Two-sided bounds for a Dirac particle in the Pöschl–Teller well

In the continuum in three dimensions (ħ = c = 1, unit mass), the radial Dirac equations are G′ + κG/r = (1 + E − V)F and F′ − κF/r = (1 − E + V)G, with V = −0.4 sech²(0.25r). Bound the lowest level above −1 for κ = −1 (1s1/2), κ = −2 (2p3/2) and κ = 1 (2p1/2). Errors are relative to the binding energy 1 − E.

Bounds are rounded outwards (lower ones down, upper ones up). Errors come from the printed numbers.

Eliminating F shows that Q = ∫[(G′ + κG/r)²/(1 + E − V) + (1 − E + V)G²] dr vanishes on an eigenfunction. Its denominator is positive for E > −1, as V ≤ 0. Completing the square with any guess y(r) for −F/G gives Q ≥ ∫(1 + y²)(L − E)G² dr, where L = V + (1 − y² + y′ − 2κy/r)/(1 + y²). So E ≥ inf L. Since Q falls as E rises, any G with Q < 0 at a trial energy under 1 puts a level below it (Talman's minimax). Averages are taken in G². From a simple start, and with coefficients from convex optimization, each step adds the term that does best and can be rounded and proved in interval arithmetic, with near ties going to the shorter formula. A few of the others, picked by rank, are compared with it, using unrounded and uncertified optima. The tables give L at a few radii, the lower bound's error, and the time to round and prove it. Errors are measured from the middle of a validated node count's interval.

Take κ = −1 (1s1/2).
1. With y = 0.2, L = V + (0.96 + 0.4/r)/1.04 ≥ 0.797, tightest at r ≈ 2.3.
2. Adding r e^(−r) removes 78% of the error. That gain would be 92% as large with r/(25 + r²) and 30% with 1/(0.5 + r). With y = 0.288 − 0.41r e^(−r), y′ + 2y/r = 0.576/r + 0.41(r − 3)e^(−r) and L ≥ 0.845, tightest at r ≈ 3.2 and ∞.
3. Adding r e^(−0.1r) removes 58% of the error. That gain would be 83% as large with e^(−2r) and 5.7% with 1/(1 + r). With y = 0.15 − 0.222r e^(−r) + 0.048r e^(−0.1r), y′ + 2y/r = 0.3/r + 0.222(r − 3)e^(−r) + 0.0048(30 − r)e^(−0.1r) and L ≥ 0.8527, tightest at r ≈ 1.4, 3.0 and 12.
4. Adding e^(−0.1r) removes 79% of the error. That gain would be 94% as large with r/√(100 + r²) and 34% with r/√(4 + r²). With y = −0.27 − 0.06r e^(−r) + 0.1279r e^(−0.1r) + 0.29001e^(−0.1r), y′ + 2y/r = −0.54/r + 0.06(r − 3)e^(−r) + 0.01279(30 − r)e^(−0.1r) + 0.029001(20/r − 1)e^(−0.1r) and L ≥ 0.8572, tightest at r ≈ 0.87, 2.8 and 7.7.
A node count gives 0.8583737 < E < 0.8583738.
step | L(0.6) | L(1.6) | L(2.9) | L(4.6) | L(8) | error | time
1 | 1.173 | 0.821 | 0.809 | 0.874 | 0.943 | 43% | 20 ms
2 | 0.973 | 0.849 | 0.846 | 0.855 | 0.887 | 9.4% | 90 ms
3 | 0.9243 | 0.8533 | 0.8529 | 0.8582 | 0.8612 | 4.0% | 0.2 s
4 | 0.8601 | 0.8586 | 0.8573 | 0.8594 | 0.8574 | 0.83% | 0.4 s
G = r e^(−0.44r) has ⟨V⟩ ≈ −0.225849 and ⟨0.44²/(1.867 − V)⟩ ≈ 0.092749, whose sum is below −0.133, so E ≤ 0.867 (6.1%). G = r e^(−0.655√(r² + 9)) has ⟨V⟩ ≈ −0.23933633 and ⟨(0.655r/√(9 + r²))²/(1.858445 − V)⟩ ≈ 0.09778079, whose sum is below −0.141555, so E ≤ 0.858445 (0.050%). The Schrödinger equation gives about 0.86054, rest mass included, which these bounds exclude even without the node count.

Take κ = −2 (2p3/2).
1. With y = 0.185, L = V + (0.965775 + 0.74/r)/1.034225 ≥ 0.9335, tightest at r ≈ 3.1 and ∞.
2. Adding r/(25 + r²) removes 70% of the error. That gain would be 98% as large with r e^(−0.2r). The constant drops out. With y = 2.3r/(25 + r²), y′ + 4y/r = 2.3(125 + 3r²)/(25 + r²)² and L ≥ 0.9607, tightest at r ≈ 4.4.
3. Adding r/(100 + r²) removes 80% of the error. That gain would be 89% as large with r e^(−0.1r). With y = 1.5r/(25 + r²) + 2.15r/(100 + r²), y′ + 4y/r = 1.5(125 + 3r²)/(25 + r²)² + 2.15(500 + 3r²)/(100 + r²)² and L ≥ 0.97, tightest at r ≈ 4.1 and 12.
A node count gives 0.972388 < E < 0.972389.
step | L(2) | L(3.1) | L(5) | L(7.8) | L(10) | error | time
1 | 0.9770 | 0.9335 | 0.9648 | 0.9944 | 0.9947 | 141% | 20 ms
2 | 1.0018 | 0.9708 | 0.9621 | 0.9772 | 0.9844 | 42% | 60 ms
3 | 0.9834 | 0.9723 | 0.9709 | 0.9723 | 0.9706 | 8.7% | 0.2 s
G = r² e^(−0.45r) has ⟨V⟩ ≈ −0.123061 and ⟨0.45²/(1.9737 − V)⟩ ≈ 0.096757, whose sum is below −0.0263, so E ≤ 0.9737 (4.7%). G = r² e^(−0.505√(r² + 4)) has ⟨V⟩ ≈ −0.1282135 and ⟨(0.505r/√(4 + r²))²/(1.97267 − V)⟩ ≈ 0.1008772, whose sum is below −0.02733, so E ≤ 0.97267 (1.0%).

Take κ = 1 (2p1/2).
1. With y = −1.28/r + 0.18, y′ − 2y/r = 3.84/r² − 0.36/r and L ≥ 0.9343, tightest at r ≈ 3.3 and ∞.
2. Adding e^(−0.5r) removes 84% of the error. That gain would be 76% as large with r/√(4 + r²). With y = −0.44/r + 0.142 − 18e^(−0.5r)/17, y′ − 2y/r = 1.32/r² − 0.284/r + 9(4/r + 1)e^(−0.5r)/17 and L ≥ 0.9598, tightest at r ≈ 2.2, 4.9 and 48.
3. Adding e^(−2r) removes 67% of the error. That gain would be 75% as large with r e^(−0.2r). With y = −0.44/r + 0.136 − 1.087e^(−0.5r) − 1.3e^(−2r), y′ − 2y/r = 1.32/r² − 0.272/r + 0.5435(4 + r)e^(−0.5r)/r + 2.6(1 + r)e^(−2r)/r and L ≥ 0.963, tightest at r ≈ 1.6 and 4.6.
A node count gives 0.964543 < E < 0.964544.
step | L(1) | L(2.8) | L(4.6) | L(7.2) | L(10) | error | time
1 | 1.1036 | 0.9389 | 0.9506 | 0.9826 | 0.9864 | 85% | 0.1 s
2 | 1.0877 | 0.9611 | 0.9599 | 0.9617 | 0.9629 | 13% | 0.2 s
3 | 0.9740 | 0.9641 | 0.9630 | 0.9653 | 0.9663 | 4.4% | 0.3 s
G = r² e^(−0.47r) has ⟨V⟩ ≈ −0.131169 and ⟨(3/r − 0.47)²/(1.9663 − V)⟩ ≈ 0.097368, whose sum is below −0.0337, so E ≤ 0.9663 (5.0%). G = r² e^(−0.558√(r² + 6.25)) has ⟨V⟩ ≈ −0.1380388 and ⟨(3/r − 0.558r/√(6.25 + r²))²/(1.96479 − V)⟩ ≈ 0.1028192, whose sum is below −0.03521, so E ≤ 0.96479 (0.70%).

Without the node counts, the best bounds above put E(−2) − E(−1) between 0.1115 and 0.1155, and E(1) − E(−2) between −0.0097 and −0.0052, which fixes the sign of this spin–orbit splitting.